The order of the low levels of HeH₅⁵⁺ (centred trigonal bipyramid, R = 2 bohr)

Two electrons move in the continuum around fixed nuclei: H(1) and H(2) are the poles of a trigonal bipyramid and H(3), H(4) and H(5) its equator, all at a distance R from He at its centre, where R = 2. In atomic units Ĥ = h₁ + h₂ + 1/r₁₂, with h = −∇²/2 − 2/r_He − 1/r_H(1) − 1/r_H(2) − 1/r_H(3) − 1/r_H(4) − 1/r_H(5). Energies omit the nuclear repulsion, 5·2/2 + 6·1/2.8284 + 3·1/3.4641 + 1/4 ≈ 8.237. The point group is D3h, with He at (0, 0, 0), H(1) at (0, 0, 2.00) and H(3) at (2.00, 0, 0) and the others placed by symmetry. Levels are numbered 1¹A₁′, 2¹A₁′, … in each sector. How much of their order can be proved?

Bounds are rounded outwards (lower ones down, upper ones up). Gaps come from the printed numbers.

The states of h below −1.16 are counted by the eigenvalues above 1 of its Birman–Schwinger kernel. Expanding that in 1710 Sturmians, with a bound on the rest, shows that eigenvalue number 27 is at most 0.975, so there are only 26: 6×a₁′ + 3×a₂″ + 5×e′ + 3×e″ + a₂′. Gaussian orbitals |i⟩ approximate those, and a₂″ + 2×e′ + a₁′ + e″ more allow for correlation. Bounds on their residuals prove h ≥ Σ eᵢ|i⟩⟨i| − 1.16(1 − P), where P projects on all 34. These are the main ones used below, with their radius about the centre of charge, their mean inverse distance from each kind of centre (which shows where they sit) and their e:

orbital | √⟨r²⟩ | ⟨1/r_He⟩ | ⟨1/r_H(1)⟩ | ⟨1/r_H(3)⟩ | e
1a₁′ | 0.861 | 2.00 | 0.50 | 0.50 | −4.503
1a₂″ | 1.85 | 0.67 | 0.70 | 0.41 | −2.912
1e′ | 1.86 | 0.66 | 0.41 | 0.59 | −2.845
2a₁′ | 2.10 | 0.83 | 0.54 | 0.48 | −2.701
3a₁′ | 2.2 | 0.50 | 0.64 | 0.50 | −2.395
2e′ | 2.3 | 0.53 | 0.37 | 0.51 | −2.052
1e″ | 2.5 | 0.48 | 0.43 | 0.39 | −1.933
2a₂″ | 2.7 | 0.56 | 0.55 | 0.35 | −1.745

Without repulsion a configuration has its bare energy, the sum of its e. A state with an electron outside P is only known to lie above −4.503 − 1.16 = −5.663, a ceiling on every bound from these orbitals. Bazley's projection restores part of the repulsion: by Cauchy–Schwarz, 1/r₁₂ is at least the operator that is (Q r₁₂ Q)⁻¹ on a set Q of configurations and 0 elsewhere, so that replacement lowers every level. Here Q holds all 1156 products, and the true Ĥ in the same space gives upper bounds (34 s). Each gap is relative to the level's distance below the one-electron ion at −4.501.

level | leading configuration (uncertified) | its bare energy | lower | upper | gap
1¹A₁′ | (1a₁′)² 93% | −4.503 − 4.503 = −9.006 | −7.980 | −7.886 | 2.8%
1³A₂″ | 1a₁′ 1a₂″ 98% | −4.503 − 2.912 = −7.415 | −6.882 | −6.864 | 0.76%
1³E′ | 1a₁′ 1e′ 98% | −4.503 − 2.845 = −7.348 | −6.813 | −6.799 | 0.61%
1¹A₂″ | 1a₁′ 1a₂″ 95% | −4.503 − 2.912 = −7.415 | −6.807 | −6.773 | 1.5%
1¹E′ | 1a₁′ 1e′ 95% | −4.503 − 2.845 = −7.348 | −6.742 | −6.716 | 1.2%
1³A₁′ | 1a₁′ 2a₁′ 98% | −4.503 − 2.701 = −7.204 | −6.712 | −6.693 | 0.87%
2¹A₁′ | 1a₁′ 2a₁′ 85% | −4.503 − 2.701 = −7.204 | −6.585 | −6.500 | 4.3%
2³A₁′ | 1a₁′ 3a₁′ 99% | −4.503 − 2.395 = −6.898 | −6.443 | −6.417 | 1.4%
3¹A₁′ | 1a₁′ 3a₁′ 94% | −4.503 − 2.395 = −6.898 | −6.436 | −6.403 | 1.7%
2³E′ | 1a₁′ 2e′ 96% | −4.503 − 2.052 = −6.555 | −6.093 | −6.078 | 0.95%
2¹E′ | 1a₁′ 2e′ 92% | −4.503 − 2.052 = −6.555 | −6.078 | −6.057 | 1.3%
1³E″ | 1a₁′ 1e″ 97% | −4.503 − 1.933 = −6.436 | −6.006 | −5.994 | 0.80%
1¹E″ | 1a₁′ 1e″ 96% | −4.503 − 1.933 = −6.436 | −6.002 | −5.989 | 0.87%
2³A₂″ | 1a₁′ 2a₂″ 94% | −4.503 − 1.745 = −6.248 | −5.825 | −5.786 | 3.0%

The same calculation puts every other level at −5.785 or above, so exactly 4·1 + 3·2 + 4·3 + 3·6 = 40 states lie lower, counting each level's spin and spatial degeneracy. The proved order is 1¹A₁′ < 1³A₂″ < {1³E′, 1¹A₂″} < 1¹E′ < 1³A₁′ < 2¹A₁′ < {2³A₁′, 3¹A₁′} < {2³E′, 2¹E′} < {1³E″, 1¹E″} < 2³A₂″, with overlapping enclosures in braces.

Separate Temple–Lehmann bounds with correlated Gaussians narrow 1¹A₁′ to [−7.8977387, −7.8976842], 1³A₂″ to [−6.8668290, −6.8667335], 1³E′ to [−6.801012, −6.800675], 2¹A₁′ to [−6.5236, −6.5150] and 3¹A₁′ to [−6.422, −6.409].

Where one configuration makes up at least half of both a triplet and a singlet of the same symmetry, the best of these enclosures test Hund's rule. The means are those of the pure configuration in each spin:

configuration | levels | ⟨r₁₂⟩ | ⟨1/r₁₂⟩ | singlet − triplet | lower level
1a₁′ 1a₂″ | 1³A₂″, 1¹A₂″ | 2.02, 1.79 | 0.572, 0.702 | [0.0597335, 0.0938290] | triplet
1a₁′ 1e′ | 1³E′, 1¹E′ | 2.02, 1.81 | 0.572, 0.697 | [0.058675, 0.085012] | triplet
1a₁′ 2a₁′ | 1³A₁′, 2¹A₁′ | 2.15, 2.07 | 0.525, 0.727 | [0.1694, 0.1970] | triplet
1a₁′ 3a₁′ | 2³A₁′, 3¹A₁′ | 2.29, 2.28 | 0.488, 0.510 | [−0.005, 0.034] | undecided
1a₁′ 2e′ | 2³E′, 2¹E′ | 2.32, 2.29 | 0.497, 0.538 | [0.000, 0.036] | undecided
1a₁′ 1e″ | 1³E″, 1¹E″ | 2.47, 2.46 | 0.463, 0.480 | [−0.008, 0.017] | undecided